A quantum dot of 18 unit cubes in two layers

Layer 1:
A B · ·
C D E F
G H I ·

Layer 2:
· J · ·
K L M N
O P Q R

Layers are stacked along z, with x to the right and y up the page. Bound the lowest eigenvalue λ of the continuum −∇² in the union of A to R, with ψ = 0 on its surface. How is the kinetic energy shared between the directions?

Bounds, including the ranges in percent, are rounded outwards (lower ones down, upper ones up). Gaps and those ranges come from the printed bounds.

Enlarging the dot lowers λ, so the enclosing 4×3×2 box gives λ ≥ π²(1/16 + 1/9 + 1/4) ≥ 4.180. The ball of the same volume 18, with a radius just under 1.6258, lies lower too (Faber–Krahn), so λ ≥ π²/1.6258² ≥ 3.733. Along a wall-to-wall chord of length ℓ, the kinetic energy is at least π²/ℓ² per unit probability. Summed over the axis-parallel chords through a point, 1/ℓ² is 1/16 + 1/9 + 1/4 = 61/144 in C, D, L and P; 1/9 + 1/9 + 1/4 = 17/36 in G and H; 1/16 + 1/4 + 1/4 = 9/16 in E, K, M, N, O and Q; 1/9 + 1/4 + 1/4 = 11/18 in B and I; 1/16 + 1/4 + 1 = 21/16 in F and R; 1/9 + 1/4 + 1 = 49/36 in A and J. So λ ≥ 61π²/144 ≥ 4.180.

A plane section, which costs at least its own lowest level (certified separately), can replace two of the chords. Each cube then pays for its section and for the chord normal to it.

normal | sections and their lower bounds | a cheapest cube | λ ≥
x | BDHJLP 3.56; ACGKO 4.69; EIMQ 4.93; FNR 9.58 | D: 3.56 + π²/16 | 4.17
y | CDEFKLMN 3.08; GHIOPQR 3.49; ABJ 9.58 | C: 3.08 + π²/9 | 4.17
z | ABCDEFGHI 2.69; JKLMNOPQR 2.88 | B: 2.69 + π²/4 | 5.15

The inscribed 3×2×2 box CDEGHIKLMOPQ gives λ ≤ 11π²/18 ≤ 6.032. A better trial state mixes the normalized ground states of four boxes, each extended by zero: u₁ on CDEGHIKLMOPQ (3×2×2, level 6.032), u₂ on CDEFKLMN (4×1×2, level 12.96), u₃ on ABCDGH (2×3×1, level 13.44) and u₄ on BDHJLP (1×3×2, level 13.44). Where they overlap, (∫uᵢuⱼ, ∫∇uᵢ·∇uⱼ) is (0.534, 2.97) for u₁u₂; (0.394, 1.84) for u₁u₃; (0.580, 2.71) for u₁u₄; (0.258, 1.08) for u₂u₃; (0.415, 1.74) for u₂u₄; (0.360, 2.18) for u₃u₄. These are rounded to the safe side, and ψ = 20u₁ + u₂ + u₃ + 2u₄ has ∫ψ² ≥ 493.136 and ∫|∇ψ|² ≤ 2920, so λ ≤ 5.922.

Hersch's method gives each shared face its own number p, and adds p∫ψ² over that face to the energy on one side and −p∫ψ² on the other, which changes nothing in total. Each cube then separates into intervals with these Robin coefficients at their ends (∞ at walls), and λ is at least the lowest cube's level. The table gives each interval's two coefficients and its ground state, with rounded constants and coordinates measured within the cube, and adds up the exact levels, each rounded down.

cube | x ends: ground state | y | z | level ≥
A | (∞, −1.48): sinh(1.26x) | (−1.83, ∞): sinh(1.72(1−y)) | (∞, ∞): sin(πz) | −1.59 − 2.95 + 9.86 = 5.32
B | (1.48, ∞): sin(2.17(1−x)) | (−1.83, ∞): sinh(1.72(1−y)) | (∞, 0.63): sin(1.89z) | 4.70 − 2.95 + 3.58 = 5.33
C | (∞, −0.7): sin(0.921x) | (0.27, 1.83): sin(1.21(1−y) + 0.58) | (∞, 0.31): sin(1.75z) | 0.84 + 1.45 + 3.05 = 5.34
D | (0.7, 0.79): cos(1.15x − 0.55) | (0.22, 1.83): sin(1.18(1−y) + 0.57) | (∞, 0.08): sin(1.62z) | 1.32 + 1.39 + 2.62 = 5.33
E | (−0.79, 2.31): sinh(0.451(1−x) + 0.20) | (0.42, ∞): sin(1.80(1−y)) | (∞, −0.08): sin(1.52z) | −0.21 + 3.24 + 2.30 = 5.33
F | (−2.31, ∞): sinh(2.26(1−x)) | (∞, ∞): sin(πy) | (∞, −0.79): sin(0.777z) | −5.11 + 9.86 + 0.60 = 5.35
G | (∞, −0.61): sin(1.04x) | (∞, −0.27): sin(1.38y) | (∞, −0.05): sin(1.54z) | 1.08 + 1.89 + 2.36 = 5.33
H | (0.61, 0.34): cos(0.931x − 0.58) | (∞, −0.22): sin(1.42y) | (∞, 0): sin(πz/2) | 0.86 + 2.00 + 2.46 = 5.32
I | (−0.34, ∞): sin(1.32(1−x)) | (∞, −0.42): sin(1.25y) | (∞, −0.2): sin(1.43z) | 1.73 + 1.55 + 2.05 = 5.33
J | (∞, ∞): sin(πx) | (−2.4, ∞): sinh(2.36(1−y)) | (−0.63, ∞): sin(1.02(1−z)) | 9.86 − 5.56 + 1.03 = 5.33
K | (∞, −0.88): sin(0.593x) | (0.39, ∞): sin(1.79(1−y)) | (−0.31, ∞): sin(1.34(1−z)) | 0.35 + 3.18 + 1.80 = 5.33
L | (0.88, 0.76): cos(1.20x − 0.63) | (0.23, 2.4): sin(1.27(1−y) + 0.49) | (−0.08, ∞): sin(1.52(1−z)) | 1.43 + 1.60 + 2.30 = 5.33
M | (−0.76, 1.65): sinh(0.531(1−x) + 0.33) | (0.28, ∞): sin(1.73(1−y)) | (0.08, ∞): sin(1.62(1−z)) | −0.29 + 2.99 + 2.62 = 5.32
N | (−1.65, ∞): sinh(1.49(1−x)) | (0.74, ∞): sin(1.94(1−y)) | (0.79, ∞): sin(1.95(1−z)) | −2.23 + 3.74 + 3.82 = 5.33
O | (∞, −0.58): sin(1.08x) | (∞, −0.39): sin(1.27y) | (0.05, ∞): sin(1.60(1−z)) | 1.15 + 1.62 + 2.56 = 5.33
P | (0.58, 0.39): cos(0.943x − 0.55) | (∞, −0.23): sin(1.41y) | (0, ∞): cos(πz/2) | 0.88 + 1.98 + 2.46 = 5.32
Q | (−0.39, 2.34): sin(0.786(1−x) + 0.32) | (∞, −0.28): sin(1.37y) | (0.2, ∞): sin(1.69(1−z)) | 0.61 + 1.87 + 2.85 = 5.33
R | (−2.34, ∞): sinh(2.29(1−x)) | (∞, −0.74): sin(0.861y) | (∞, ∞): sin(πz) | −5.26 + 0.74 + 9.86 = 5.34

Hence λ ≥ 5.32, set by A, H, M and P, which beats the planes' 5.15. Subdividing tightens this. Each row below uses the optimal p on its grid for the lower bound, and Rayleigh–Ritz with piecewise triquadratic functions for the upper one. Graded parts grow as 1:3:5 from both ends.

parts per side | numbers p | functions | lower | upper | gap/upper | time
1 | 30 | 65 | 5.34 | 5.63 | 5.2% | 9 ms
2 equal | 336 | 803 | 5.40 | 5.56 | 2.9% | 40 ms
4 equal | 3072 | 7751 | 5.465 | 5.542 | 1.4% | 0.6 s
4 graded | 3072 | 7751 | 5.486 | 5.537 | 0.92% | 0.7 s
6 graded | 10800 | 27755 | 5.507 | 5.533 | 0.47% | 7.8 s

Let T be the ground state's kinetic energy along one axis. Multiplying that term by t is the same as dividing lengths along the axis by √t, and the new level is at most 5.533 + (t − 1)T.

axis | t | lower | upper | hence
x | 0.64 | 5.075 | 5.123 | T ≤ 1.28
x | 1.44 | 5.927 | 5.982 | T ≥ 0.895
y | 0.64 | 4.777 | 4.813 | T ≤ 2.10
y | 1.44 | 6.287 | 6.357 | T ≥ 1.71
z | 0.64 | 4.567 | 4.618 | T ≤ 2.69
z | 1.44 | 6.594 | 6.644 | T ≥ 2.41

With 5.507 ≤ λ ≤ 5.533, T is 16% to 24% of λ along x (the best trial state has 19.3%), 30% to 39% of λ along y (the best trial state has 35.0%) and 43% to 49% of λ along z (the best trial state has 45.7%).